15 pairs in 30 evenly spaced levels, with two bands

A grain has 30 twofold levels at ε₁, …, ε₃₀ = 0, 1, …, 29. With b_i† creating a pair in level i and n_i = b_i†b_i = 0 or 1, H = Σ 2ε_i n_i − Σ G_ij b_i†b_j, where G_ij = 0.3 among odd levels, 0.15 among even ones and −0.3 between the two. Bound the lowest energy E of 30 electrons that are all paired (1.6×10⁸ states).

Bounds are rounded outwards (lower ones down, upper ones up). Gaps come from the printed numbers.

The best single filling of 15 levels gives E ≤ 210 − 3.45 = 206.55. Second-order perturbation theory lowers that by 0.3²/2.15 + 0.3²/4 + 0.3²/5.85 + 0.3²/6.15 + … (225 terms) ≈ 0.743, to 205.807, which the bounds below show to be over E. ⟨H⟩ is linear in the positive matrix P_ij = ⟨b_i†b_j⟩ of trace 15, and a single pair's energies are ≥ −0.60, 1.75, 3.59, 5.79, …, so E ≥ 15·(−0.60) = −9.00. Yang's cap of 15·16/30 = 8 on P's eigenvalues gives E ≥ 8·(−0.60) + 7·1.75 ≥ 7.45.

Projected BCS gives E ≤ 205.339, a gain of 1.211 on the single filling, and gaps are shares of that. Minimizing ⟨H⟩ under more and more conditions that every state obeys (⪰ 0 marks a Gram matrix) gives lower bounds:
(1) P ⪰ 0, ⟨n_i⟩ ≤ 1 and Σ⟨n_i⟩ = 15 (465 moments, 0.2 s): E ≥ 134.307, gap 5866%. This optimum has |P(1,2)| = 1.00, above √((1 − ⟨n₁⟩)(1 − ⟨n₂⟩)) = √((1 − 1.00)(1 − 1.00)), which (2) forbids.
(2) Holes, ⟨b_i b_j†⟩ ⪰ 0 (465 moments, 0.2 s): E ≥ 205.070, gap 22%.
(3) Positive density matrices for all 435 sets of two levels (900 moments, 1 s): E ≥ 205.070, no gain to these digits.
(4) ⟨n_i n_j⟩ ⪰ 0 and Σ_j ⟨n_i n_j⟩ = 15⟨n_i⟩ (900 moments, 1 s): E ≥ 205.121, gap 18%. This optimum violates (5), with the eigenvalue −0.0090 at k = 16.
(5) The 60 matrices ⟨m b_i†b_j + (1 − m) b_j b_i†⟩ ⪰ 0, with m = n_k or 1 − n_k and i, j ≠ k (900 moments, 5 s): E ≥ 205.123, gap 18%.
At (5), dropping (2) gives 205.076, (3) gives 205.070 and (4) gives 205.091.

Some of the moments at some of these optima (uncertified), beside the trial states':
optimum | (1) | (2) | (4) | projected BCS
⟨n₁⟩ | 1.00 | 1.00 | 1.00 | 1.00
⟨n₁₂⟩ | 1.00 | 0.98 | 0.99 | 0.99
⟨n₁₃⟩ | 1.00 | 0.95 | 0.97 | 0.97
⟨n₁₄⟩ | 0.53 | 0.93 | 0.96 | 0.97
⟨n₁₅⟩ | 0.49 | 0.83 | 0.86 | 0.92
⟨n₁₆⟩ | 0.18 | 0.17 | 0.12 | 0.06
⟨n₁₇⟩ | 0.21 | 0.09 | 0.06 | 0.05
⟨n₁₈⟩ | 0.09 | 0.03 | 0.02 | 0.02
⟨n₁₉⟩ | 0.12 | 0.03 | 0.02 | 0.02
⟨n₃₀⟩ | 0.01 | 0.002 | 0.001 | 0.001
P(15,1) | 0.70 | 0.02 | 0.02 | 0.01
P(15,14) | −0.51 | −0.11 | −0.07 | −0.05
P(15,16) | −0.30 | −0.32 | −0.29 | −0.16
P(15,17) | 0.32 | 0.21 | 0.16 | 0.14
P(15,30) | −0.08 | −0.02 | −0.02 | −0.02
P's top eigenvalue | 15.00 | 1.55 | 1.41 | 1.29

In all, E is 205.123 to 205.339, with the lower bound from step (5), whose own certificate isn't printed. Other sectors are bounded by separate runs of step (5) and of the trial states. A single electron added to level 16 blocks it and brings ε = 15, for an energy of 220.491 to 220.592, while 15 pairs have 205.123 to 205.339 and 16 have 234.947 to 235.178. The first minus the mean of the other two, an odd–even difference, is 0.232 to 0.557, so an unpaired electron in this level costs energy.